A strict-correlation bound on the ground state of two electrons hopping on 9 sites of a square lattice

A finite lattice model has two spin-½ electrons, at most two per site. The sites are A (0,0), B (1,0), C (0,1), D (1,1), E (2,1), F (1,2), G (2,2), H (3,2), J (4,2):

  A B
  C D E
    F G H J

The Coulomb pair energy 100/r is rounded to w = 100, 71, 50, 45, 35, 33, 32, 28, 24, 22 at squared distances r² = 1, 2, 4, 5, 8, 9, 10, 13, 17, 20. A pair on one site has w = 300. A trap 5r² around E gives the rounded site energies v = A 25, B 10, C 20, D 5, E 0, F 10, G 5, H 10, J 25. With n_i counting the particles on site i, the Hamiltonian is Ĥ = T + Σ v_i n_i + W, where W is the total repulsion and T hops with amplitude −t = −5 along the bonds AB, AC, BD, CD, DE, DF, EG, FG, GH, HJ. E₀ is its lowest eigenvalue.

Bounds are rounded outwards (lower ones down, upper ones up). Gaps come from the printed numbers.

The pair energies are
    A   B   C   D   E   F   G   H   J
A 300 100 100  71  45  45  35  28  22
B     300  71 100  71  50  45  35  28
C         300 100  50  71  45  32  24
D             300 100 100  71  45  32
E                 300  71 100  71  45
F                     300 100  50  33
G                         300 100  50
H                             300 100
J                                 300

Upper bounds. Without hopping, the best configuration (list of occupied sites) is BH, with repulsion 35 and site energy 20, so E₀ ≤ 55. A trial vector from diagonalizing 81 states of least |S_z| gives E₀ ≤ 43.73, with ⟨n⟩ = A 0.14, B 0.47, C 0.10, D 0.26, E 0.02, F 0.02, G 0.16, H 0.66, J 0.16 (rounding makes them total 1.99). Gaps are relative to the 11.27 that hopping gains.

Lower bounds. For any potential u, Ĥ = (T + Σ (v_i + u_i) n_i) + (W − Σ u_i n_i). The first part describes free fermions, and is at least the sum of its lowest filled levels, which are rounded down here. The second is classical, and is at least its minimum over the 45 configurations.
1. Take u = 0. The filled levels sum to −2·7.08 = −14.16. The classical minimum is 22, at AJ. So E₀ ≥ 7.84 (gap 318%).
2. Take u = −v, which leaves bare hopping. The filled levels sum to −2·12.50 = −25.00. The classical minimum is 35 + 20 = 55, at BH. So E₀ ≥ 30.00 (gap 122%).
3. Take the mean field of the trial occupations, Σ_{j≠i} w_ij ⟨n_j⟩ + 150⟨n_i⟩, rounded and shifted: u = (4, 33, 1, 34, 23, 0, 29, 47, 5). The filled levels sum to 2·7.87 = 15.74. The classical minimum is 35 − 80 = −45, at BH. So E₀ ≥ −29.26 (gap 648%).
4. Maximize over u, which is Kohn–Sham theory with the strictly correlated functional, and round: u = (4, 14, 9.5, 24, 32.5, 25, 23, 13, 0). The filled levels sum to 2·15.93 = 31.86. The classical minimum is 35 − 27 = 8, at AG (tied with BG, BH, CE, DH, DJ and FJ). So E₀ ≥ 39.86 (gap 34%).

Before u is rounded, mixtures of the free ground states and of the classical minima share one density, A 0.12, B 0.33, C 0.12, D 0.35, E 0.12, F 0.09, G 0.30, H 0.44, J 0.14 (uncertified; rounding makes them total 2.01). The determinant of the filled levels is itself a trial state, with energy at most 97.1, which is worse than not hopping at all. The gap of 3.87 has two sources: the trial vector lies 2.31 above step 4's sum of levels and 1.56 above its classical minimum. Eight of the vector's likeliest configurations are
configuration | repulsion W | Σu | W − Σu above its minimum | probability
BH | 35 | 27 | 0 | 0.314
DH | 45 | 37 | 0 | 0.177
BG | 45 | 37 | 0 | 0.094
AH | 28 | 17 | 3 | 0.086
CH | 32 | 22.5 | 1.5 | 0.069
DJ | 32 | 24 | 0 | 0.065
BJ | 28 | 14 | 6 | 0.058
AG | 35 | 27 | 0 | 0.037

Changing the hopping, with u optimized anew and each gap relative to that hopping's gain:
t | E₀ ≥, with u = 0 | E₀ ≥, best u | E₀ ≤ | gap
2 | 19.0 | 51.57 | 52.60 | 43%
5 | 7.8 | 39.86 | 43.73 | 34%
20 | −63.3 | −30.13 | −14.46 | 23%
50 | −211.9 | −175.82 | −147.17 | 14%
200 | −961.0 | −921.05 | −877.30 | 4.7%